Weighted Anderson clusters for a spin-½ Heisenberg strip with three sites, two triangles and one pendant spin per cell

Each cell n ∈ ℤ has spins aₙ, bₙ and cₙ of length ½ (ħ = 1), and

H = Σₙ [−aₙ·bₙ + 0.5 (aₙ·cₙ + cₙ·aₙ₊₁ + cₙ·cₙ₊₁) − aₙ·aₙ₊₁].

Bound the ground-state energy per cell, e, by sharing each coupling among its copies in a finite cluster, equally and then optimally.

Gaps come from the printed, rounded bounds.

If the translates of K add up to H, then e is at least K's lowest level. All bounds are verified and rounded outwards. On the consecutive sites c₁, a₂, b₂, c₂, a₃ (written c₁…a₃), equal shares give

K = −a₂·b₂ + (1/2) (a₂·c₂ + c₁·c₂) + (1/4) (c₁·a₂ + c₂·a₃) − a₂·a₃.

For total spin 3/2, with c₁ + a₂, c₁ + a₂ + b₂ and c₁ + a₂ + b₂ + c₂ of lengths (0, ½, 1), (1, ½, 1), (1, 3/2, 1) or (1, 3/2, 2), the matrix is [[−1/8, −√3/3, −√6/24, −√10/8], [−√3/3, 5/8, −√2/8, √30/24], [−√6/24, −√2/8, −27/32, 7√15/96], [−√10/8, √30/24, 7√15/96, 11/32]]. The sectors of K begin at −0.822 for total spin ½ (5 multiplets), −0.954 for 3/2 (4) and −0.125 for 5/2 (1). So e ≥ −0.954.

The lowest multiplet has ⟨c₁·a₂⟩ = 0.22 and ⟨c₂·a₃⟩ = −0.29. To first order, moving part of a positive coupling to a copy with a higher mean raises the level. Optimizing and rounding gives

K = −a₂·b₂ + 0.5 a₂·c₂ + 0.5 c₁·a₂ − a₂·a₃ + 0.5 c₁·c₂.

For total spin 3/2, with c₁ + a₂, c₁ + a₂ + b₂ and c₁ + a₂ + b₂ + c₂ of lengths (0, ½, 1), (1, ½, 1), (1, 3/2, 1) or (1, 3/2, 2), the matrix is [[−3/8, −√3/3, −√6/24, −√10/8], [−√3/3, 5/8, −√2/8, √30/24], [−√6/24, −√2/8, −3/4, √15/24], [−√10/8, √30/24, √15/24, 1/2]]. The sectors of K begin at −0.818 for total spin ½, −0.875 for 3/2 and −0.125 for 5/2. So e ≥ −0.875.

Matrix-product states of bond dimension χ give e ≤ −0.769 (χ = 2), −0.786 (χ = 4), −0.789 (χ = 8) and −0.790 (χ = 16 to 48). For 12 of the 26 clusters tried, picked by their results, the table has the lower bound with equal shares, that level's total spin, and the bound with optimized shares. A gap is the distance to −0.790 as a fraction of |e| ≈ 0.790.

cluster | spins | states | equal shares | total spin | gap | optimized | gap | time
c₁…a₃ | 5 | 32 | −0.954 | 3/2 | 21% | −0.875 | 11% | 0.02 s
a₁…c₂ | 6 | 64 | −0.954 | 2 | 21% | −0.875 | 11% | 0.03 s
c₁…c₃ | 7 | 128 | −0.843 | 3/2 | 6.7% | −0.839 | 6.2% | 0.02 s
c₁…a₄ | 8 | 256 | −0.885 | 2 | 12% | −0.831 | 5.2% | 0.08 s
a₁…c₃ | 9 | 512 | −0.878 | 5/2 | 11% | −0.830 | 5.1% | 0.1 s
c₁…c₄ | 10 | 1024 | −0.819 | 2 | 3.7% | −0.815 | 3.2% | 0.2 s
a₁…b₄ | 11 | 2048 | −0.884 | 7/2 | 12% | −0.827 | 4.7% | 1 s
b₁…c₄ | 11 | 2048 | −0.819 | degenerate | 3.7% | −0.815 | 3.2% | 0.6 s
c₁…a₅ | 11 | 2048 | −0.850 | 5/2 | 7.6% | −0.811 | 2.7% | 0.5 s
a₁…c₄ | 12 | 4096 | −0.843 | 3 | 6.7% | −0.811 | 2.7% | 1 s
c₁…c₅ | 13 | 8192 | −0.808 | 7/2 | 2.3% | −0.803 | 1.6% | 3 s
c₁…a₆ | 14 | 16384 | −0.829 | 3 | 4.9% | −0.802 | 1.5% | 4 s

So −0.802 ≤ e ≤ −0.790. The lower bound comes from the row c₁…a₆, by a separate certificate that is not printed. The cluster a₁…b₄, which cuts c₀·a₁, a₀·a₁, c₀·c₁ on the left and a₄·c₄, a₄·a₅, c₃·c₄ on the right, leaves an optimized gap of 0.037, which is 1.8 times the 0.021 of c₁…a₅, which cuts a₁·c₁, a₁·a₂, c₀·c₁ on the left and a₅·b₅, a₅·c₅, a₅·a₆, c₄·c₅ on the right. On c₁…a₅ optimizing gains 0.039. With the rest kept equal, reweighting aₙ·bₙ and aₙ·aₙ₊₁ alone recovers 6% of the unrounded gain; aₙ·cₙ, cₙ·aₙ₊₁ and cₙ·cₙ₊₁ alone, 99% (separate gains need not add up).

On c₁…a₆, the rounded shares below, listed from left to right, prove e ≥ −0.803. This cluster's −0.802 in the table above uses the shares before rounding. At the optimum, some state of the lowest level gives all copies of a term one mean. The means are uncertified.

term | copies' means at equal shares | new shares | common mean at the optimum | trial state
aₙ·bₙ | 0.25, 0.25, 0.24, 0.24 | −0.18, −0.31, −0.32, −0.19 | 0.244 | 0.244
aₙ·cₙ | −0.11, −0.19, −0.34, −0.36 | 0.08, 0.17, 0.17, 0.08 | −0.178 | −0.176
cₙ·aₙ₊₁ | −0.26, −0.09, −0.12, −0.26, −0.56 | 0.06, 0.16, 0.17, 0.1, 0.01 | −0.173 | −0.176
aₙ·aₙ₊₁ | 0.24, 0.23, 0.22, 0.23 | −0.25, −0.36, −0.28, −0.11 | 0.241 | 0.239
cₙ·cₙ₊₁ | −0.32, −0.39, −0.16, 0.06 | 0.08, 0.16, 0.17, 0.09 | −0.280 | −0.261

Periodic rings have the uncertified energies per cell −0.7626 for 3 cells (above [−0.802, −0.790]), −0.8033 for 4 (below) and −0.7799 for 5 (above).

With coupling J on aₙ·cₙ, cₙ·aₙ₊₁ and cₙ·cₙ₊₁, the cluster c₁…a₃ has these rounded best shares. The upper bounds use χ ≤ 16.

J | equal-share bound | shares of cₙ·aₙ₊₁ | e ≥ | e ≤
0.25 | −0.725 | 0.25, 0 | −0.6875 | −0.640
0.75 | −1.186 | 0.75, 0 | −1.0625 | −0.945
1 | −1.420 | 1, 0 | −1.25 | −1.105
1.5 | −1.890 | 1.5, 0 | −1.625 | −1.433